A three-state model of the dipole moment μ_z of PCO⁻, bounded by hand

PCO⁻ is linear, in the order P–C–O along z. It has P–C = 1.62 Å and C–O = 1.21 Å. Take the Coulomb Hamiltonian Ĥ of 12 electrons (18 more are frozen) in 9 orbitals: 8σ² 2π⁴ 9σ² 3π⁴ of Hartree–Fock (RHF) in aug-cc-pVDZ, and the lowest 3 of the 4 virtual combinations closest to the STO-3G space. A is the dipole moment μ_z, Σqz over all charges q, about the centre of nuclear charge (in D).

Keep only the RHF determinant Φ and the normalized parts 3π² → 4π² of ĤΦ and 3π → 4π of AΦ. In that order, rounding defines a finite model. With rows separated by semicolons, the energy above Φ's, in 0.01 Eh, is
H = [0, 18, 0; 18, 97, −17; 0, −17, 51],
and A = 0.633 + 0.1B, with
B = [0, 0, 78; 0, −64, 94; 78, 94, −32].
Enclose ⟨B⟩ in the lowest eigenvector ψ of H, whose eigenvalue is E₀. Bounds are rounded outwards.

The bounds on s² and 2sΔ, and the second proof's energy U, are rounded up before they are used. Widths and the percentage come from the printed numbers.

Without its first row and column, H has Gershgorin discs that start at 97 − 17 = 80 and 51 − 17 = 34. By interlacing, its second eigenvalue is at least β = 34. The discs of B give −204 ≤ B ≤ 140. A trial vector with mean energy U and variance σ² is within an angle of ψ whose sine s obeys s² ≤ σ²/(σ² + (β − U)²). If B has mean b and variance Δ² in it, splitting ψ along and across it gives b − 2sΔ − s²(b + 204) ≤ ⟨B⟩ ≤ b + 2sΔ + s²(140 − b).

Φ itself has U = b = 0, σ² = 18² = 324 and Δ² = 78² = 6084. So s² ≤ 324/(324 + 34²) ≈ 0.219, 2sΔ ≤ 73.1, and ⟨B⟩ lies in [−118, 104].

First-order perturbation theory gives (1, −18/97, 0/51), and 20 times that rounds to v = (20, −4, 0). Then v·v = 416, Hv = (−72, −28, 68) and Bv = (0, 256, 1184), so U = −1328/416 ≈ −3.1923, σ² = 10592/416 − U² ≈ 15.271, b = −1024/416 ≈ −2.462 and Δ² = 1467392/416 − b² ≈ 3521. So s² ≤ 15.271/(15.271 + 37.192²) ≈ 0.0110, 2sΔ ≤ 12.5, and ⟨B⟩ lies in [−18, 12].

Correcting each entry but the first by its residual over H_ii − U gives (20, −4 + 40.8/100.2, −68/54.2), and 5 times that rounds to v = (100, −18, −6). Then v·v = 10360, Hv = (−324, 156, 0) and Bv = (−468, 588, 6300), so U = −35208/10360 ≈ −3.398456, σ² = 129312/10360 − U² ≈ 0.93235, b = −95184/10360 ≈ −9.188 and Δ² = 40254768/10360 − b² ≈ 3801. So s² ≤ 0.93235/(0.93235 + 37.398²) ≈ 0.000667, 2sΔ ≤ 3.19, and ⟨B⟩ lies in [−12.6, −5.8].

Correcting each entry but the first by its residual over H_ii − U gives (100, −18 − 94.8/100.4, −6 + 20.4/54.4), and 5 times that rounds to v = (500, −95, −28). Then v·v = 259809, Hv = (−1710, 261, 187) and Bv = (−2184, 3448, 30966), so U = −885031/259809 ≈ −3.4064678, σ² = 3027190/259809 − U² ≈ 0.047575, b = −2286608/259809 ≈ −8.801 and Δ² = 975551716/259809 − b² ≈ 3677. So s² ≤ 0.047575/(0.047575 + 37.406²) ≈ 3.40×10⁻⁵, 2sΔ ≤ 0.708, and ⟨B⟩ lies in [−9.6, −8.0].

A second proof needs no gap. If H + λB − L is positive, its mean in ψ gives λ⟨B⟩ ≥ L − E₀ ≥ L − U, with U = −3.40646 from the last v. Each L is just under the lowest eigenvalue of H + λB, found numerically, at the best of 12 round λ of each sign. For λ = 0.002 and L = −3.42574 that matrix is [3.42574, 18, 0.156; 18, 100.29774, −16.812; 0.156, −16.812, 54.36174]. Eliminating from the last row up, exactly but shown rounded, leaves [3.425292, 18.048245; 18.048245, 95.098434], and finally 3.425292 − 18.048245²/95.098434 ≈ 8×10⁻⁶. All pivots are positive, so ⟨B⟩ ≥ (−3.42574 + 3.40646)/0.002 = −9.64.

For λ = −0.002 and L = −3.38908 that matrix is [3.38908, 18, −0.156; 18, 100.51708, −17.188; −0.156, −17.188, 54.45308]. Eliminating from the last row up, exactly but shown rounded, leaves [3.388633, 17.950759; 17.950759, 95.091724], and finally 3.388633 − 17.950759²/95.091724 ≈ 1×10⁻⁵. All pivots are positive, so ⟨B⟩ ≤ (−3.38908 + 3.40646)/(−0.002) = −8.69.

The second proof's interval is 1.7 times narrower than the first proof's best. Together they put ⟨B⟩ in [−9.6, −8.69], and this model's ⟨A⟩ in [−0.327, −0.236] D. Diagonalization (uncertified) gives E₀ = −3.40711, a second eigenvalue of 46.0 against β = 34, and ⟨B⟩ = −9.166, of whose size the width is 9.9%. With all ¹A₁ states of these orbitals, ⟨A⟩ would be 0.61; the bounds cover neither the truncation nor the rounding.